A lower bound worked in full for HCGe with Ge–C–H at 105°, (3e, 3o)

The model geometry is linear, with these bond lengths in Å: Ge–C 1.77; C–H 1.09. From there the angle Ge–C–H is set to 105°. H is the Coulomb Hamiltonian of 3 electrons in the 3 natural orbitals of a ²A′ CASSCF/cc-pVDZ solution, with 18 inner orbitals (14 a′, 4 a″) kept full.

Orbitals (Cs labels; main atomic weights):
1 (a″): π(Ge–C); C 2p 53%, Ge 4p 46%
2 (a′): on C; C 2p 76%, C 2s 15%
3 (a″): π*(Ge–C); Ge 4p 54%, C 2p 46%

With E_pq = Σ_σ a†_pσ a_qσ, and leaving out the constant energy of the nuclei and inner orbitals, H = Σ h_pq E_pq + ½ Σ (pq|rs)(E_pq E_rs − δ_qr E_ps). The integrals below, rounded to whole millihartrees (mEh), define this finite model, whose lower bounds say nothing about the continuum. Those not related to them by permutation symmetry are zero.
h₁₁ = −1039, h₂₂ = −1167, h₃₃ = −835, h₁₃ = 185
(11|11) = 370, (22|22) = 542, (33|33) = 366, (11|22) = 370, (11|33) = 358, (22|33) = 371
(12|12) = 19, (13|13) = 112, (23|23) = 23
(11|13) = −63, (12|23) = −17, (13|22) = −130, (13|33) = −58

Enclose its lowest doublet energy E by a trial state and a certificate short enough to check.

Energy bounds are rounded outwards (lower ones down, upper ones up), and floors on eigenvalues and the certificate's constant are rounded down. Gaps come from the printed energies.

The determinant Φ with occupations |210⟩ has E₀ = 2h₁₁ + h₂₂ + (11|11) + 2(11|22) − (12|12) = −2154. These orthogonal functions have its spin:
E₃₁²Φ/2, with coupling to Φ (13|13) = 112, lies −2h₁₁ + 2h₃₃ − (11|11) + (33|33) − 2(11|22) + 2(22|33) + (12|12) − (23|23) = 402 above it
E₃₂E₂₁Φ, with squared norm 2 and coupling to Φ h₁₃ + (11|13) + (12|23) + (13|22) = −25
On Φ and these, H − E₀ has the lower triangle [0; 112, 402; −25, 31, 339]. The coefficients 1, −0.26, 0.08 give E ≤ −2154 − 34.1848/1.0804 ≤ −2185.64. Full CI, which is numerically exact, gives E ≤ −2187.289, so the correlation energy E₀ − E is 33.289 mEh.

On 3 electrons, H is a sum over pairs of K = (h + h′)/2 + v, where h and h′ act on the pair's two electrons and v is their repulsion. A doublet has on average 1.5 singlet and 1.5 triplet pairs. Each costs at least K's lowest eigenvalue for its spin (the D condition). The normalized pair 11 has 2×(−1039)/2 + 370 = −669.0, and 12 has (−1039 − 1167)/2 + 370 ± 19. Here are K's blocks, as rounded lower triangles, each with a floor on its eigenvalues that was proved by exact elimination.
Singlet 11, 13, 22, 33: [−669.0; 41.7, −467.0; 19.0, −24.0, −625.0; 112.0, 48.8, 23.0, −469.0] ≥ −721.7
Singlet 12, 23: [−714.0; −54.5, −607.0] ≥ −736.9
Triplet 12, 23: [−752.0; 20.5, −653.0] ≥ −756.1
Triplet 13: −691.0
So E ≥ −1.5×736.9 − 1.5×756.1 = −2239.5, a gap of 157% of the correlation energy.

Holes give the Q condition. The full shell has the Fock elements F₁₁ = −1039 + 370 + 2×370 − 19 + 2×358 − 112 = 656, F₂₂ = −1167 + 542 + 2×370 − 19 + 2×371 − 23 = 815, F₃₃ = −835 + 366 + 2×358 − 112 + 2×371 − 23 = 854 and F₁₃ = −179, and the energy tr(h + F) = −716. Its 3 holes have −F for h and the same repulsion, and form 1.5 singlet and 1.5 triplet pairs.
Singlet 11, 13, 22, 33: [−286.0; 37.5, −285.0; 19.0, −24.0, −273.0; 112.0, 44.5, 23.0, −488.0] ≥ −541.5
Singlet 12, 23: [−346.5; −57.5, −440.5] ≥ −467.8
Triplet 12, 23: [−384.5; 23.5, −486.5] ≥ −491.7
Triplet 13: −509.0
So E ≥ −716 − 1.5×541.5 − 1.5×509.0 ≥ −2291.8, a gap of 314%.

Subtracting squares first does better. Let γ_pq = ⟨E_pq⟩ and Γ_pq,rs = Σ_στ ⟨a†_pσ a†_qτ a_sτ a_rσ⟩ = Γ_qp,sr = Γ_rs,pq in a real state, so that ⟨H⟩ = Σ h_pq γ_pq + ½ Σ (pr|qs) Γ_pq,rs. ‖B‖² is ⟨B†B⟩ summed over any spin components, P†_pq = a†_p↑a†_q↓ + a†_q↑a†_p↓ (one term if p = q), and σ_pq = a†_p σ a_q with Pauli's matrices.
s₁ = ‖P†₁₁ + 0.67P†₁₃ + 0.28P†₃₃‖² = 1.9762 − 1.4489γ₁₁ − 0.5273γ₃₃ − 1.7152γ₁₃ + 0.5Γ₁₁,₁₁ + 0.4489Γ₁₃,₁₃ + 0.4489Γ₁₃,₃₁ + 0.0392Γ₃₃,₃₃ + 1.34Γ₁₁,₁₃ + 0.28Γ₁₁,₃₃ + 0.3752Γ₁₃,₃₃
s₂ = ‖σ₁₃ − 0.26σ₃₁ + 0.15σ₂₂ − 0.15σ₁₁‖² = 0.2703γ₁₁ + 0.0675γ₂₂ + 3γ₃₃ − 0.9γ₁₃ − 0.0675Γ₁₁,₁₁ + 0.045Γ₁₂,₁₂ + 0.09Γ₁₂,₂₁ − 2.1352Γ₁₃,₁₃ − 1.0676Γ₁₃,₃₁ − 0.0675Γ₂₂,₂₂ + 0.666Γ₁₁,₁₃ + 1.56Γ₁₁,₃₃ − 0.444Γ₁₂,₂₃ − 0.222Γ₁₂,₃₂
s₃ = ‖P†₂₂ + 0.16P†₁₁ + 0.05P†₃₃‖² = 1.0281 − 0.0256γ₁₁ − γ₂₂ − 0.0025γ₃₃ + 0.0128Γ₁₁,₁₁ + 0.5Γ₂₂,₂₂ + 0.00125Γ₃₃,₃₃ + 0.16Γ₁₁,₂₂ + 0.008Γ₁₁,₃₃ + 0.05Γ₂₂,₃₃

In ⟨H⟩ − 32.9s₁ − 57.8s₂ − 86.6s₃, these coefficients change:
constant: −1.9762×32.9 − 1.0281×86.6 ≥ −154.06
γ₁₁: −1039 + 1.4489×32.9 − 0.2703×57.8 + 0.0256×86.6 ≈ −1004.74
γ₂₂: −1167 − 0.0675×57.8 + 86.6 ≈ −1084.3
γ₃₃: −835 + 0.5273×32.9 − 3×57.8 + 0.0025×86.6 ≈ −990.84
γ₁₃: 370 + 1.7152×32.9 + 0.9×57.8 ≈ 478.45
Γ₁₁,₁₁: 185 − 0.5×32.9 + 0.0675×57.8 − 0.0128×86.6 ≈ 171.34
Γ₁₂,₁₂: 370 − 0.045×57.8 ≈ 367.4
Γ₁₂,₂₁: 19 − 0.09×57.8 ≈ 13.8
Γ₁₃,₁₃: 358 − 0.4489×32.9 + 2.1352×57.8 ≈ 466.65
Γ₁₃,₃₁: 112 − 0.4489×32.9 + 1.0676×57.8 ≈ 158.94
Γ₂₂,₂₂: 271 + 0.0675×57.8 − 0.5×86.6 ≈ 231.6
Γ₃₃,₃₃: 183 − 0.0392×32.9 − 0.00125×86.6 ≈ 181.6
Γ₁₁,₁₃: −126 − 1.34×32.9 − 0.666×57.8 ≈ −208.58
Γ₁₁,₂₂: 19 − 0.16×86.6 ≈ 5.14
Γ₁₁,₃₃: 112 − 0.28×32.9 − 1.56×57.8 − 0.008×86.6 ≈ 11.93
Γ₁₂,₂₃: −34 + 0.444×57.8 ≈ −8.34
Γ₁₂,₃₂: −260 + 0.222×57.8 ≈ −247.17
Γ₁₃,₃₃: −116 − 0.3752×32.9 ≈ −128.34
Γ₂₂,₃₃: 23 − 0.05×86.6 = 18.67
Sharing each, unrounded, among its equal moments gives new integrals, and a new K.
Singlet 11, 13, 22, 33: [−662.05; 21.67, −372.20; 5.14, −24.04, −621.10; 11.93, 78.40, 18.67, −627.63] ≥ −666.23
Singlet 12, 23: [−663.32; −8.14, −643.57] ≥ −666.25
Triplet 12, 23: [−690.92; −0.20, −689.57] ≥ −690.95
Triplet 13: at least −690.08
So E ≥ −154.06 − 1.5×666.25 − 1.5×690.95 = −2189.86, a gap of 7.7%, and with the short trial state −2189.86 ≤ E ≤ −2185.64.

What each square buys, with the weights optimized afresh each time:
square | E ≥ with those up to it | E ≥ with all but it
s₁ | −2204.3 | −2209.9
s₂ | −2201.9 | −2204.3
s₃ | −2189.9 | −2201.9

A semidefinite program over all squares of aa, a†a† and a†a (DQG) certifies −2189.061 (a gap of 5.3%, in 0.04 s). Adding T1 and T2′, the sums of two squares of cubic operators whose three-electron terms cancel, gives −2187.290 (exact but for rounding).